Stability against breakup of a negative biexciton with hole mass 10 and electron mass 1

Five point charges move in continuous three-dimensional space, with H = Σ pᵢ²/2mᵢ + Σᵢ<ⱼ qᵢqⱼ/rᵢⱼ and ħ = 1. Particles 1 to 5 have charges +1, +1, −1, −1, −1 and masses 10, 10, 1, 1, 1. E is the bottom of the spectrum, at zero total momentum. No exclusion principle is imposed, as if identical particles were bosons or all had different internal states. Labels such as 13 name groups of particles. Is there a bound state, and by how much?

All bounds are rounded outwards (lower ones down, upper ones up), with T and the required −V rounded up. Percentages come from the printed numbers and, except the first trial function's, are rounded down.

By the HVZ theorem the continuum starts at the lowest breakup into two fragments. A trial energy proves binding only against lower bounds on those. A fragment with no attraction counts as 0, and a pair with attraction −g/r and ν = 1/mᵢ + 1/mⱼ has −g²/(2ν). Triples are bounded below by a verified local energy (Barta) or by their pairs, and quadruples by a splitting into triples or by H₂'s clamped-nuclei curve. Upper bounds come from Gaussians or from their own breakups. Rounded outwards:
13, 14, 15, 23, 24, 25: g = 1, ν = 1.1, energy [−0.45455, −0.45454]
123, 124, 125: [−0.50327, −0.50179], at least 10% below its pair 13
134, 135, 145, 234, 235, 245: [−0.47997, −0.47748], at least 5.0% below its pair 13
1234, 1235, 1245: [−1.03624, −0.97982]
1345, 2345: [−0.68284, −0.47748]

The breakups, up to symmetry, are:
fragments | their charges | energy
1234 + 5 | 0, −1 | [−1.03624, −0.97982]
134 + 25 | −1, 0 | [−0.93452, −0.93202]
123 + 45 | +1, −2 | [−0.50327, −0.50179]
1345 + 2 | −2, +1 | [−0.68284, −0.47748]
345 + 12 | −3, +2 | 0
The lowest is 1234 + 5.

A first trial function is exp(−Σ aᵢⱼrᵢⱼ²), with a₁₃ = a₁₄ = a₁₅ = a₂₃ = a₂₄ = a₂₅ = 0.063 and the rest zero. Its kinetic energy is (3/2)Σaν ≈ (3/2)(6 × 0.063 × 1.1) ≈ 0.624. Each ⟨1/r⟩ is √(8/(πΩ)), where Ω is the pair's resistance in a network of conductances aᵢⱼ: Ω₁₂ = 10.58, Ω₁₃ = Ω₁₄ = Ω₁₅ = Ω₂₃ = Ω₂₄ = Ω₂₅ = 10.58, Ω₃₄ = Ω₃₅ = Ω₄₅ = 15.87. The potential energy is 0.4906 − 6 × 0.4906 + 3 × 0.4006 ≈ −1.251. The total, about −0.627, is 39% short of −1.03624.

Sums of such Gaussians, symmetrized and with every aᵢⱼ locally optimized as a random search adds terms, under a growing cap on their widths, give in ball arithmetic the upper bounds U. Margins are relative, and rounded down.
Gaussians | U | margin below −1.03624 | below −0.97982 (no proof) | seconds
1 | −0.918 | −11.5% | −6.31% | 0.04
4 | −1.026 | −0.989% | 4.71% | 0.2
12 | −1.056 | 1.90% | 7.77% | 1.0
35 | −1.06155 | 2.44% | 8.34% | 3.3
100 | −1.06247 | 2.53% | 8.43% | 13
300 | −1.06258 | 2.54% | 8.44% | 66

U first passes −1.03624 with 12 Gaussians. The system is bound, by at least 0.0263. A separate splitting of H into triples gives E ≥ −1.8951, so the binding energy is at most 0.916.

In the last trial state (⟨1/r⟩ is rounded so as to raise the energy, and ⟨r⟩ is uncertified):
pairs | qᵢqⱼ | ⟨1/r⟩ | ⟨r⟩ | ⟨r⟩ of the pair alone
12 | +1 | 0.53197 | 2.18 | –
13, 14, 15, 23, 24, 25 | −1 | 0.63191 | 2.47 | 1.65
34, 35, 45 | +1 | 0.37812 | 3.50 | –
Its potential energy is thus V ≤ −2.1251, and its kinetic energy is found to be T ≤ 0.64429/m₁ + 0.64429/m₂ + 0.31125/m₃ + 0.31125/m₄ + 0.31125/m₅. For other masses the same state, best dilated, gives E ≤ −V²/(4T). That proves binding if it's below each breakup whose fragments don't have opposite charges, since a 1/r tail binds any that do. For a fragment of three or more, lighter particles keep the lower bound, and ones f times as heavy at worst multiply it by f. For example:
change | T | E ≤ | those breakups ≥ | verdict
m₁ × 0.8 | 1.0788 | −1.0465 | −1.0363 (1234 + 5) | bound
m₁ × 1.25 | 1.0498 | −1.0754 | −1.2953 (1234 + 5) | undecided
m₃ × 0.8 | 1.1405 | −0.9899 | −1.0363 (1234 + 5) | undecided
m₃ × 1.25 | 1.0004 | −1.1285 | −1.2953 (1234 + 5) | undecided
m₁ and m₂ × 0.8 | 1.0949 | −1.0311 | −1.0363 (1234 + 5) | undecided
m₁ and m₂ × 1.25 | 1.0369 | −1.0888 | −1.2953 (1234 + 5) | undecided
m₃, m₄ and m₅ × 0.8 | 1.2961 | −0.8710 | −1.0363 (1234 + 5) | undecided
m₃, m₄ and m₅ × 1.25 | 0.87586 | −1.2890 | −1.2953 (1234 + 5) | undecided
At the original masses it's enough that −V ≥ 2.0988 > √(4 × 1.0627 × 1.03624). The repulsions add up to at most 1.667 and can only raise thresholds, so they could all be 1.5% stronger.